Six strictly correlated electrons in a row of three model atoms

On a continuous line, the density ρ is a sum of normalized peaks, with weights 2 for exp(−|x|), 3.1 for exp(−|x − 5|) and 0.9 for exp(−1.5|x − 11|). Pairs at distance d repel with w = exp(−d/5)/d. V is the least mean repulsion of any plan, a joint distribution of the six positions with density ρ.

Bounds on the repulsion are rounded outwards (lower ones down, upper ones up). Gaps come from the printed numbers.

Let N(x) be the mean number to the left of x. For falling, convex w, Seidl's plan is optimal (Colombo, De Pascale and Di Marino): draw t uniformly from (0, 1), and put the electrons where N(x) = t, t + 1, t + 2, t + 3, t + 4 and t + 5. It keeps the count in every interval as steady as whole numbers allow. Here the electrons' territories meet at x = −0.01, 2.28, 4.57, 5.35 and 7.71.

To bound its energy, cut t into K equal slices. Since w is convex, a pair's mean repulsion in a slice is at least w at its mean distance (Jensen), and at most the chord of w there, drawn across all distances that the positions' ranges allow (w at the least, if they are unbounded). For K = 5, with the chords from unrounded positions:
t | ranges of the positions | mean positions | repulsion ≥ | ≤
0 to 0.2 | −∞ to −1.62, −0.01 to 0.21, 2.28 to 3.15, 4.57 to 4.75, 5.35 to 5.55, 7.71 to 10.06 | −2.62, 0.09, 2.74, 4.66, 5.44, 9.00 | 2.68 | 3.24
0.2 to 0.4 | −1.62 to −0.93, 0.21 to 0.48, 3.15 to 3.71, 4.75 to 4.90, 5.55 to 5.80, 10.06 to 10.74 | −1.23, 0.34, 3.45, 4.83, 5.67, 10.45 | 3.00 | 3.22
0.4 to 0.6 | −0.93 to −0.52, 0.48 to 0.86, 3.71 to 4.08, 4.90 to 5.04, 5.80 to 6.14, 10.74 to 11.08 | −0.710, 0.659, 3.903, 4.971, 5.958, 10.922 | 3.15 | 3.36
0.6 to 0.8 | −0.52 to −0.23, 0.86 to 1.41, 4.08 to 4.35, 5.04 to 5.18, 6.14 to 6.64, 11.08 to 11.55 | −0.370, 1.115, 4.223, 5.107, 6.368, 11.290 | 3.08 | 3.30
0.8 to 1 | −0.23 to −0.01, 1.41 to 2.28, 4.35 to 4.57, 5.18 to 5.35, 6.64 to 7.71, 11.55 to ∞ | −0.1178, 1.8226, 4.4671, 5.2614, 7.0883, 12.2185 | 2.79 | 3.12

Averaging over the slices, with the last upper bound standing for V in gap/V:
K | V ≥ | V ≤ | gap/V | time
1 | 2.71 | no bound | – | 0.02 s
2 | 2.86 | 4.90 | 69% | 0.02 s
5 | 2.940 | 3.248 | 10% | 0.04 s
20 | 2.9664 | 2.9884 | 0.74% | 0.2 s
100 | 2.96836 | 2.96971 | 0.045% | 0.8 s
500 | 2.968494 | 2.968605 | 0.0037% | 4 s

The dual certificate is the Kantorovich potential u, whose slope at x is the leftward force from the other electrons when one is at x. With u(−∞) = 0, uncertified and from unrounded positions:
x | ρ | N(x) | the others | u′ | u
−4 | 0.019 | 0.019 | 0.0, 2.4, 4.6, 5.4, 7.9 | 0.08 | 0.20
−3 | 0.050 | 0.050 | 0.0, 2.5, 4.6, 5.4, 8.3 | 0.14 | 0.31
−2 | 0.14 | 0.137 | 0.1, 2.9, 4.7, 5.5, 9.6 | 0.26 | 0.50
−1 | 0.37 | 0.372 | 0.4, 3.6, 4.9, 5.8, 10.7 | 0.54 | 0.88
0 | 1.0 | 1.010 | −4.6, 2.3, 4.6, 5.4, 7.8 | 0.20 | 1.39
1 | 0.40 | 1.661 | −0.4, 4.2, 5.1, 6.3, 11.2 | −0.31 | 1.15
2 | 0.21 | 1.942 | −0.1, 4.5, 5.3, 7.3, 12.4 | 0.03 | 1.01
3 | 0.26 | 2.160 | −1.8, 0.2, 4.7, 5.5, 9.8 | 0.34 | 1.18
4 | 0.59 | 2.552 | −0.6, 0.8, 5.0, 6.0, 11.0 | 1.09 | 1.84
5 | 1.6 | 3.543 | −0.6, 0.7, 4.0, 6.0, 11.0 | −0.07 | 3.03
6 | 0.57 | 4.528 | −0.6, 0.7, 4.0, 5.0, 11.0 | −1.20 | 1.69
7 | 0.21 | 4.890 | −0.1, 1.8, 4.5, 5.3, 12.0 | −0.46 | 0.93
8 | 0.085 | 5.027 | −3.6, 0.0, 2.4, 4.6, 5.4 | −0.24 | 0.60
9 | 0.062 | 5.094 | −2.4, 0.1, 2.7, 4.7, 5.4 | −0.13 | 0.43
10 | 0.16 | 5.190 | −1.7, 0.2, 3.1, 4.7, 5.5 | −0.08 | 0.32
11 | 0.68 | 5.546 | −0.6, 0.7, 4.0, 5.0, 6.0 | −0.07 | 0.25
12 | 0.15 | 5.898 | −0.1, 1.8, 4.5, 5.3, 7.0 | −0.06 | 0.18
13 | 0.034 | 5.977 | 0.0, 2.2, 4.5, 5.3, 7.5 | −0.04 | 0.13

Moving the peaks, with their shapes fixed (K = 200):
centres | V ≥ | V ≤
0, 2.5, 5.5 | 5.05587 | 5.05664
0, 3.75, 8.25 | 3.63882 | 3.63939
0, 7.5, 16.5 | 2.44927 | 2.44965
0, 10, 22 | 2.28220 | 2.28259